Covering a molecule with small reduced density matrices: 8 electrons in 6 orbitals of carbamic acid with its C–O3 bond stretched to 1.40 Å

Carbamic acid (CH₃NO₂, SMILES NC(=O)O, with its heavy atoms numbered from the left), with its C–O3 bond stretched from 1.20 to 1.40 Å. It lies in the xy plane. Bond lengths in Å: N–C 1.35. We keep 8 electrons in 6 delocalized RHF/cc-pVDZ orbitals, named by their main parts, and freeze the other 24. Filled in the mean field: 1 = σ(C–O3), 2 = pz(N) + πz(C–O3), 3 = p(O3), 4 = pz(N) − πz(C–O3). Empty: 5 = πz*(N–C–O3), 6 = σ*(C–O3).

H = Σ h_pq E_pq + ½ Σ (pq|rs)(E_pq E_rs − δ_qr E_ps), where E_pq = a_p†a_q + b_p†b_q, and a and b annihilate up and down electrons. Our bounds are for this finite model, defined by these rounded integrals, with h_pq = h_qp, (pq|rs) = (qp|rs) = (rs|pq) and all others zero. Repulsion integrals under 2 were replaced by their mean field. All energies are in millihartree.
h11 = −4596, h22 = −2971, h33 = −3969, h44 = −3541, h55 = −2918, h66 = −3509, h13 = 26, h16 = 465, h24 = 569, h25 = 7, h36 = 8, h45 = 413
(11|11) = 798, (11|22) = 377, (11|33) = 599, (11|44) = 509, (11|55) = 496, (11|66) = 716, (22|22) = 459, (22|33) = 316, (22|44) = 379, (22|55) = 409, (22|66) = 374, (33|33) = 725, (33|44) = 529, (33|55) = 380, (33|66) = 589, (44|44) = 509, (44|55) = 389, (44|66) = 501, (55|55) = 519, (55|66) = 496, (66|66) = 696
(12|12) = 21, (13|13) = 49, (14|14) = 39, (15|15) = 26, (16|16) = 187, (23|23) = 7, (24|24) = 143, (25|25) = 81, (26|26) = 12, (34|34) = 25, (35|35) = 7, (36|36) = 30, (45|45) = 82, (46|46) = 22, (56|56) = 36
(11|16) = −48, (11|24) = −136, (11|25) = −44, (11|45) = −65, (22|13) = −11, (22|16) = 23, (22|24) = 73, (22|25) = 24, (22|36) = −4, (22|45) = 43, (33|16) = −156, (33|24) = −162, (33|25) = 27, (33|45) = −133, (44|13) = −2, (44|16) = −97, (44|24) = −84, (44|25) = 44, (44|45) = −81, (55|16) = 61, (55|24) = −23, (55|25) = −68, (55|45) = 13, (66|16) = −57, (66|24) = −127, (66|25) = −38, (66|45) = −72
(12|14) = −26, (12|15) = −11, (12|26) = 3, (12|46) = 7, (12|56) = −24, (13|24) = −6, (13|25) = −2, (13|36) = −27, (13|45) = −2, (14|15) = 5, (14|26) = 3, (14|46) = −18, (14|56) = 27, (15|26) = −16, (15|46) = 14, (15|56) = 21, (16|24) = 63, (16|25) = −64, (16|45) = 82, (23|34) = −12, (23|35) = 5, (24|25) = 27, (24|36) = −3, (24|45) = 93, (25|45) = −14, (26|46) = −13, (26|56) = −9, (34|35) = −11, (46|56) = −4

We want to raise a lower bound on the energy E of the lowest singlet by treating small clusters of orbitals exactly. Which clusters should they be, and how much does it matter that they agree where they overlap? The variational 2-RDM (two-electron reduced density matrix) lower bound, or bootstrap, is a semidefinite program. Its unknowns are the one- and two-body moments (expectation values), and it minimizes ⟨H⟩ under conditions that the true state meets. The moments that it finds, the minimizer, need not be those of any state. They can be taken real, and averaged over spin rotations and the changes of orbitals' signs that leave H unchanged. We start with the sum rules ⟨N⟩ = 8, ⟨E_pq N⟩ = 8⟨E_pq⟩ and ⟨S²⟩ = 0, and with ⟨O†O⟩ ≥ 0 for every O that removes two electrons (the P condition), adds two (Q) or moves one (G). At each step we try several further conditions, and keep the cheapest that gains at least nine tenths as much as the best.

For orbital 1, say, n1 = E11, m1 = 2 − n1, S1 is its spin, and z1 and s1 project on zero and single occupation. A configuration lists the number of electrons in each orbital. The upper bound comes from a trial state, here the lowest singlet eigenvector, at −17446.302. Its main configurations, with their weights rounded down, are 222200 95.9%, 122111 0.87%, 222020 0.74%, 022202 0.60%, 222110 0.57%, 202220 0.42%. Numbers are computed in floating point unless they are called proved. Proved bounds are rounded outwards. Unproved energies and gains can be off by 1 in their last digit, as we round them so that they add up. Working uses the printed numbers, an expectation value given without working uses the unrounded moments, and a 0 may be a small number rounded.

Step 1. P, Q and G give −17448.063, which leaves a gap of 1.761. We show a few of the moments, rounded, in units of 10⁻⁵. We mostly pick ones that differ a lot from the trial state's, or that a test below depends on.
moment | meaning | trial state | minimizer
z3 | p(O3) empty | 42 | 63
n5n6 | electrons in πz*(N–C–O3) times electrons in σ*(C–O3) | 1450 | 2084
S1·S3 | spin correlation of σ(C–O3) and p(O3) | 0 | 14
S3·S5 | spin correlation of p(O3) and πz*(N–C–O3) | 0 | −17
S5·S6 | spin correlation of πz*(N–C–O3) and σ*(C–O3) | −416 | −580
E61² | a pair from σ(C–O3) to σ*(C–O3) | −15556 | −16112
E61E54 | electrons from σ(C–O3) to σ*(C–O3) and from orbital 4 to πz*(N–C–O3) | −17308 | −18208
Against the trial state, the minimizer changes the terms of H that move no electrons by +3.61. Among the others, it saves most on moving two electrons from σ(C–O3) and orbital 4 to πz*(N–C–O3) and σ*(C–O3) (−1.67), then a pair from σ(C–O3) to σ*(C–O3) (−1.04), then two electrons from σ(C–O3) and orbital 2 to πz*(N–C–O3) and σ*(C–O3) (−1.02).

Erdahl's T1 condition is ⟨O†O + OO†⟩ ≥ 0 for any sum O of products of three annihilators. The three-body terms cancel. T2 is like T1, but for products of a creator followed by two annihilators. The negative eigenvalues of the whole T1 matrix, over spin orbitals, add up to −1261 in those units, with most weight on products of the orbitals 166 (17%), 156 (11%), 255 (10%) and 456 (9%). Those of T2 add up to −10805, led by 4†16 (4%), 5†16 (4%), 4†15 (4%) and 1†16 (3%).

To find the numbered tests, we scan thousands of simple inequalities at the minimizer, and pick a few that it breaks, favouring short ones with a large estimated gain.

(1) The spin of p(O3) can't pair fully with πz*(N–C–O3) and σ*(C–O3) at once. They have spin j ≤ 1, and its product with a spin ½ is at least −(j + 1)/2. So S3·(S5 + S6) ≥ −s3.
⟨s3 + S3·S5 + S3·S6⟩ = 2 + (−17) + 1 = −14, which is impossible. The trial state gives 0.

(2) The spin of σ(C–O3) can couple to p(O3) only while that holds one electron, and S1·S3 is −¾ in a singlet and ¼ in a triplet. So S1·S3 ≤ ¼ s3.
⟨¼ s3 − S1·S3⟩ = ¼(2) − 14 = −13.5, which is impossible. The trial state gives 0.

We can ask that a few orbitals have a positive reduced density matrix, with only the electron numbers and spins that the other orbitals can complete. Its higher moments are new unknowns, shared with any other condition on those orbitals.
A condition's cost is its number of Lagrange multipliers: one for an equation or inequality, and r(r + 1)/2 for each spin block with r rows, which makes 2034 for P, Q and G. Its least eigenvalue is that of its matrix at the current minimizer, in the moments' units, with a row for each distinct product of operators. Its gain is the rise in the bound when we add it and solve again. A density matrix has a row for each allowed state. Higher moments are chosen to make the least eigenvalue as large as possible, even where kept conditions share them.
We rank the small sets of orbitals by an estimate of their gain, and try the leading ones and a few others. Once we have kept two sets of four orbitals, we rank only sets of three, and try a set of four only if a test points to it or it was a runner-up in the last step.
condition | cost | least eigenvalue | gain
density matrix of {1,3} | 15 | −7.0 | 0.017
density matrix of {1,3,5} | 91 | −2.1 | 0.020
density matrix of {1,3,6} | 91 | −7.4 | 0.035
density matrix of {1,4,6} | 91 | −8.0 | 0.039
density matrix of {1,5,6} | 91 | −11 | 0.294
density matrix of {3,5,6} | 91 | −2.5 | 0.020
density matrix of {1,2,4,5} | 507 | −5.1 | 0.338
density matrix of {1,4,5,6} | 507 | −9.6 | 0.683
We keep the density matrix of {1,4,5,6}, and the gap falls to 1.078.

T2′ extends T2 by letting each of its two squares add its own single annihilators, on any of the same orbitals, to O. Braces limit O to some orbitals. Doublet or quartet limits O to that spin. An independent density matrix keeps its higher moments to itself, which matters only if it has two or more orbitals in common with another.
How much of that density matrix was needed? Each of these follows from it, and is tried in its place.
condition | cost | least eigenvalue | gain | part of its gain
T1 on {1,4,5,6} | 220 | −50 | 0.033 | 5%
quartet T2 on {1,4,5,6} | 300 | −94 | 0.259 | 38%
density matrices of {1,4,5}, {1,4,6}, {1,5,6} and {4,5,6} | 364 | −11 | 0.333 | 49%
independent density matrices of {1,4,5}, {1,4,6}, {1,5,6} and {4,5,6} | 364 | – | 0.302 | 44%
T2′ on {1,4,5,6} | 2928 | −189 | 0.299 | 44%
T1 on {1,4,5,6} plus T2′ on {1,4,5,6} | 3148 | – | 0.299 | 44%

Step 2.
moment | meaning | trial state | minimizer
z3 | p(O3) empty | 42 | 71
m3n5 | holes in p(O3) times electrons in πz*(N–C–O3) | 9 | 115
n5n6 | electrons in πz*(N–C–O3) times electrons in σ*(C–O3) | 1450 | 1797
S2·S3 | spin correlation of orbital 2 and p(O3) | 0 | 19
E61E54 | electrons from σ(C–O3) to σ*(C–O3) and from orbital 4 to πz*(N–C–O3) | −17308 | −17858

(3) The spin of orbital 2 can couple to p(O3) only while that holds one electron. So S2·S3 ≤ ¼ s3.
⟨¼ s3 − S2·S3⟩ = ¼(9) − 19 = −16.75, which is impossible. The trial state gives 0.

(4) An odd number of electrons in orbital 2 leaves a net spin. With Y = m2 − 1 and T = S2 − 2 S3, Y + 2Tz is odd, so its square is at least 1, and averaging over rotations gives 3Y² + 4T² ≥ 3.
⟨Y²⟩ = ⟨1 − m2 + 2 z2⟩ = 100000 − 1671 + 2(464) = 99257
⟨T²⟩ = ⟨¾ s2 + 3 s3 − 4 S2·S3⟩ = ¾(744) + 3(9) − 4(19) = 509
⟨3Y² + 4T² − 3⟩ = 3(99257) + 4(509) − 300000 = −193, which is impossible. The trial state gives 0.8.

condition | cost | least eigenvalue | gain if independent | gain
density matrix of {2,3} | 15 | −8.4 | – | 0.043
density matrix of {1,2,3} | 91 | −2.5 | – | 0.048
density matrix of {2,3,4} | 91 | −2.5 | – | 0.048
density matrix of {2,3,5} | 91 | −2.5 | – | 0.059
density matrix of {2,3,6} | 91 | −3.4 | – | 0.077
density matrix of {1,2,4,5} | 507 | −5.0 | 0.287 | 0.359
density matrix of {1,2,5,6} | 507 | −7.4 | 0.488 | 0.495
We keep the density matrix of {1,2,5,6}, and the gap falls to 0.583.

Step 3.
moment | meaning | trial state | minimizer
n5 | electrons in πz*(N–C–O3) | 4710 | 4828
z3 | p(O3) empty | 42 | 55
m3n5 | holes in p(O3) times electrons in πz*(N–C–O3) | 9 | 66
S3·S6 | spin correlation of p(O3) and σ*(C–O3) | 0 | −9
E61² | a pair from σ(C–O3) to σ*(C–O3) | −15556 | −15889

The negative eigenvalues of T1 add up to −151, led by 456 (20%), 256 (18%), 156 (13%) and 356 (12%). Those of T2 add up to −1762, led by 6†16 (5%), 6†56 (4%), 1†16 (4%) and 4†16 (3%).

(5) W = 2 S3·S6 + S3·S5 vanishes unless p(O3) has an unpaired electron. If only orbital 6 has one too, W ≥ −3/2, and if only 5 has, W ≥ −¾. If both have, W is ¾ in the quartet and −¾ ± ½√3 in the doublets. So, rounding down, W ≥ −(13/8) s3.
⟨(13/8) s3 + 2 S3·S6 + S3·S5⟩ = (13/8)(2) + 2(−9) + (−1) = −15.75, which is impossible. The trial state gives 0.

condition | cost | least eigenvalue | gain if independent | gain
density matrix of {1,2,4} | 91 | 0.15 | 0.000 | 0.007
density matrix of {1,3,6} | 91 | −0.85 | 0.022 | 0.023
density matrix of {2,3,6} | 91 | −0.62 | 0.016 | 0.016
density matrix of {3,5,6} | 91 | −0.74 | 0.024 | 0.024
density matrix of {1,2,4,5} | 507 | −0.89 | 0.056 | 0.184
We keep the density matrix of {1,2,4,5}, and the gap falls to 0.399.

In one more step we solve with 5 conditions, but the one that we would keep narrows the gap by under 1%. We stop without it.

These three additions cost 1521. Leaving out each addition in turn would lose 0.390, 0.320 and 0.184. For comparison, P, Q and G would leave 1.201 with the density matrices of all triples at a cost of 1820, or 1.026 with all of T1 at a cost of 2695, or 0.106 with all of T2′ at a cost of 30201.

For the conditions that we kept, the Lagrange multipliers write H as a constant plus terms with nonnegative expectation values (a sum-of-squares certificate, too long to print). Rounding them and the trial state, checking in exact arithmetic and rounding the result outwards proves −17446.702 ≤ E ≤ −17446.302.
Evaluating the certificate in the trial state shows where the remaining gap is, rounded so as to add up: 0.014 in P, 0.093 in Q, 0.266 in G, 0.007 in the density matrix of {1,4,5,6}, 0.013 in the density matrix of {1,2,5,6} and 0.006 in the density matrix of {1,2,4,5}.